Orientation of HHgF in 15 kV/cm and 150 GW/cm²

Treat HHgF as a rigid linear rotor with B = 7.175 GHz. A static field of 15 kV/cm acts on its dipole of 3.07 D, and a nonresonant laser of 150 GW/cm², polarized along that field, acts on its polarizability anisotropy of 2.3 Å³ (B3LYP/def2-TZVPPD). The coupling is 0.5034 GHz per D·kV/cm and 0.3163 GHz per Å³·GW/cm². In units of B, rounded, with constants dropped and nuclear spin ignored,

H = J² − 3.23 cos θ − 15.2 cos²θ,

where θ is the angle between axis and field. The angular momentum J has projection M = 0 on the field. Bound the lowest energy E in this sector, and its ⟨cos θ⟩. All claims are about this model, not about experiment.

Bounds, including derived ones and the tabulated min U and max U, are rounded outwards (lower ones down, upper ones up). Slacks come from the printed numbers.

Put c = cos θ and write the state's θ dependence as f(c). Then H takes f to −(1 − c²)f″ + 2cf′ + (−3.23c − 15.2c²)f. Dropping the derivatives gives E ≥ −18.43, from c = 1. The field-free state f = 1 has ⟨c⟩ = 0 and ⟨c²⟩ = 1/3, so E ≤ −5.066.

For f = exp(∫W dc) the local energy is

U = −3.23c − 15.2c² + 2cW − (1 − c²)(W′ + W²),

and Barta's inequalities put E between its least and greatest values on [−1, 1]. The least is concave in W, so finding a good polynomial W is a convex problem.

W = 1.6 gives U = −2.56 − 0.03c − 12.64c², with minima −15.17 at c = −1 and −15.23 at c = 1.

W = 1.7 + 1.9c gives U = −4.79 − 6.29c − 10.22c² + 6.46c³ + 3.61c⁴, with minima −11.570 at c = −1 and −11.676 at c = 0.87.

W = 2.552 + 1.95c − 0.937c² gives U ≈ −8.4627 − 6.2048c − 1.85735c² + 9.8591c³ − 1.85792c⁴ − 3.6543c⁵ + 0.87797c⁶, with minima −11.3000 at c = −1, −11.3006 at c = 0.75 and −11.3000 at c = 1.

In the table, Ritz's upper bound uses a polynomial f of one degree more than W. Degree 25 gives E ≤ −11.24719607, which is 6.18 below the field-free state's energy. Slack is the distance from min U up to that bound, relative to 6.18. The moments are those of the dual optimum, an uncertified distribution on the lowest points of U.

degree of W | min U | slack | max U | Ritz | ⟨c⟩ | ⟨c²⟩ | time
0 | −15.3 | 66% | −2.5 | −8.2 | 0.000 | 1.000 | 30 ms
1 | −11.68 | 7.0% | −3.9 | −10.27 | 0.758 | 0.774 | 50 ms
2 | −11.301 | 0.87% | −6.9 | −11.01 | 0.845 | 0.758 | 70 ms
3 | −11.2542 | 0.11% | −9.0 | −11.210 | 0.856 | 0.757 | 90 ms
5 | −11.24745 | 0.0041% | −10.51 | −11.24685 | 0.858 | 0.757 | 200 ms
7 | −11.247273 | 0.0012% | −8.0 | −11.2471950 | 0.858 | 0.757 | 300 ms
10 | −11.2472000 | 6.4×10⁻⁵% | −11.153 | −11.24719607 | 0.858 | 0.757 | 400 ms

The state of degree 25 has ⟨c⟩ = 0.858 and ⟨c²⟩ = 0.757. Altogether −11.2472000 ≤ E ≤ −11.24719607, or about −80.70 GHz for HHgF. Barta's lower bound is closer than Ritz's upper one at degree 1, 2, 3 and 5. The constant W = 3.23/2 would make U flat, and the bound exact, if the cos²θ coupling were W² ≈ 2.61 in place of 15.2.

E is concave in the coupling x = 3.23 of cos θ, with slope −⟨cos θ⟩. Lower bounds on either side (each from its own W), with the Ritz bound at x (rounded up), therefore enclose the slope. W of degree 0 gives E ≥ −16 at x = −6.77 and E ≥ −21 at 13.23, so (−16 + 11)/10 ≤ ⟨cos θ⟩ ≤ (−11 + 21)/10, or −0.5 ≤ ⟨cos θ⟩ ≤ 1.0 (one side is trivial). W of degree 1 gives E ≥ −9.45 at x = 0.23 and E ≥ −13.98 at 6.23, so (−9.45 + 11.24)/3 ≤ ⟨cos θ⟩ ≤ (−11.24 + 13.98)/3, or 0.59 ≤ ⟨cos θ⟩ ≤ 0.92. W of degree 10 gives E ≥ −11.221456 at x = 3.2 and E ≥ −11.272948 at 3.26, so (−11.221456 + 11.247196)/0.03 ≤ ⟨cos θ⟩ ≤ (−11.247196 + 11.272948)/0.03, or 0.85800 ≤ ⟨cos θ⟩ ≤ 0.85840. The mean dipole of HHgF along the field is between 2.6340 and 2.6353 D.

Gaps and ratios use the printed bounds unless stated. Intermediate decimals and uncertified values are each rounded from full precision. The final lower bound is the table's at degree 10.